Glauber dynamics of the Ising antiferromagnet in a field on the Shastry–Sutherland lattice

Every site of the Shastry–Sutherland lattice (each site has 4 axial bonds and 1 diagonal bond) has a spin + or −. A configuration's weight has a factor 3/4 per bond with equal spins and 2 per +. At rate 1 each site is redrawn given the rest. Bound the generator's least nonzero decay rate Δ, for all large periodic systems whose sides are multiples of 6 cells.

All bounds and ranges are rounded outwards (lower limits down, upper ones up). The percentage width comes from the printed bounds.

Dobrushin's bound. A one-site difference between two coupled copies heals at rate 1. It spreads to a neighbour no faster than its influence, the total variation by which it changes that neighbour's law. So Δ ≥ 1 − Σ influence. Throughout, outside neighbours are treated as independent, even if shared or adjacent, which only adds cases. A site's law, as one neighbour (the partner) changes, with one row for each value of its odds:
other neighbours | odds +:− without the partner | P(+) if the partner is +, − | influence (decimals rounded up)
axial bond:
axial +++, diagonal + | 81:128 | 243/755, 27/59 | 0.1358
axial +++, diagonal − | 9:8 | 27/59, 3/5 | 42/295
axial ++−, diagonal − | 2:1 | 3/5, 8/11 | 7/55
axial +−−, diagonal − | 32:9 | 8/11, 128/155 | 168/1705
axial −−−, diagonal − | 512:81 | 128/155, 2048/2291 | 0.0682
diagonal bond:
axial ++++ | 81:128 | 243/755, 27/59 | 0.1358
axial +++− | 9:8 | 27/59, 3/5 | 42/295
axial ++−− | 2:1 | 3/5, 8/11 | 7/55
axial +−−− | 32:9 | 8/11, 128/155 | 168/1705
axial −−−− | 512:81 | 128/155, 2048/2291 | 0.0682
Here 1 − (4·42/295 + 1·42/295) gives Δ ≥ 17/59.

Pairs. Minus the generator is a sum H of projectors hₓ = 1 − (conditional average over site x), which commute unless adjacent, so H² ≥ H + Σ{h,h′} over bonds. Also {h,h′} ≥ −c(h + h′), with c the two sites' maximal correlation given the rest. The largest distinct values:
bond | their odds without each other | joint weights | c²
axial | 9:8, 9:8 | [[81,96], [96,64]] | 4032²/(177·160·177·160) = 1764/87025
diagonal | 9:8, 9:8 | [[81,96], [96,64]] | 4032²/(177·160·177·160) = 1764/87025
So the largest c on each bond equals the largest influence, and this gains nothing on Dobrushin.

The coefficient of h may depend on the other sites, which h leaves alone. An exact check shows {h,h′} + ah + a′h′ ≥ 0 with these a, listed by the site's odds without its partner, for partner +, −:
axial bond: 81:128 → 0.14, 0.14; 512:81 → 0.07, 0.13; 9:8 → 0.13, 0.16; 32:9 → 0.09, 0.15; 2:1 → 0.12, 0.16
diagonal bond: 81:128 → 0.13, 0.14; 512:81 → 0.06, 0.17; 9:8 → 0.13, 0.16; 32:9 → 0.09, 0.15; 2:1 → 0.12, 0.17
Over its bonds, a site's a add up, for example, to 4·0.14 + 0.13 = 0.69 amid axial ++++, diagonal +; 0.14 + 3·0.13 + 0.13 = 0.66 amid axial +++−, diagonal +; 2·0.16 + 2·0.12 + 0.12 = 0.68 amid axial ++−−, diagonal +; 4·0.13 + 0.14 = 0.66 amid axial ++++, diagonal −; 0.16 + 3·0.12 + 0.16 = 0.68 amid axial +++−, diagonal −; 2·0.09 + 2·0.16 + 0.17 = 0.67 amid axial ++−−, diagonal −; 0.09 + 3·0.16 + 0.09 = 0.66 amid axial +−−−, diagonal +. The largest possible sum is 0.69, so Δ ≥ 0.31.

Clusters. A semidefinite program shares the products in H² among the bonds and the connected sets of k sites, so that each set's Σb{h,h′} + Σah is ≥ 0 for every boundary. Then Δ ≥ 1 − Σa, summed over the sets that contain a site.
k | shapes | boundary cases | Δ ≥ (each a constant) | Δ ≥ (each a depends on the neighbours) | unknowns in the latter | seconds
2 | 2 | 30 | 0.288 | 0.346 | 20 | 0.03
3 | 3 | 230 | 0.581 | 0.604 | 113 | 0.5
4 | 9 | 1610 | 0.585 | 0.607 | 377 | 16
Without the positive products of non-neighbours, k = 4 gives 0.606.

Upper bound. Δ ≤ ⟨H²⟩/⟨H⟩ for any test function. Take Σεₓuₓ, with u = 1, −1 on +, − and ε changing sign across axial bonds only. With dₓ = hₓuₓ, the ratio is 1 + 2Σ_bonds Re(ε*ε′)⟨dd′⟩/Σ_sites |ε|²⟨d²⟩. Each average lies between its extremes over all boundary conditions of a surrounding patch:
patch | ⟨d²⟩ | ⟨dd′⟩ axial | ⟨dd′⟩ diagonal | Δ ≤
9 sites (0.02 s) | 0.824 to 0.933 | 0.101 to 0.126 | 0.096 to 0.128 | 0.705
14 sites (0.03 s) | 0.85 to 0.919 | 0.105 to 0.123 | 0.101 to 0.124 | 0.678
20 sites (0.6 s) | 0.873 to 0.903 | 0.109 to 0.118 | 0.109 to 0.118 | 0.648
Per cell, the last is 1 + (−16·0.109 + 4·0.118)/(4·0.903). So 0.607 ≤ Δ ≤ 0.648, a width of 6.3% of the upper bound.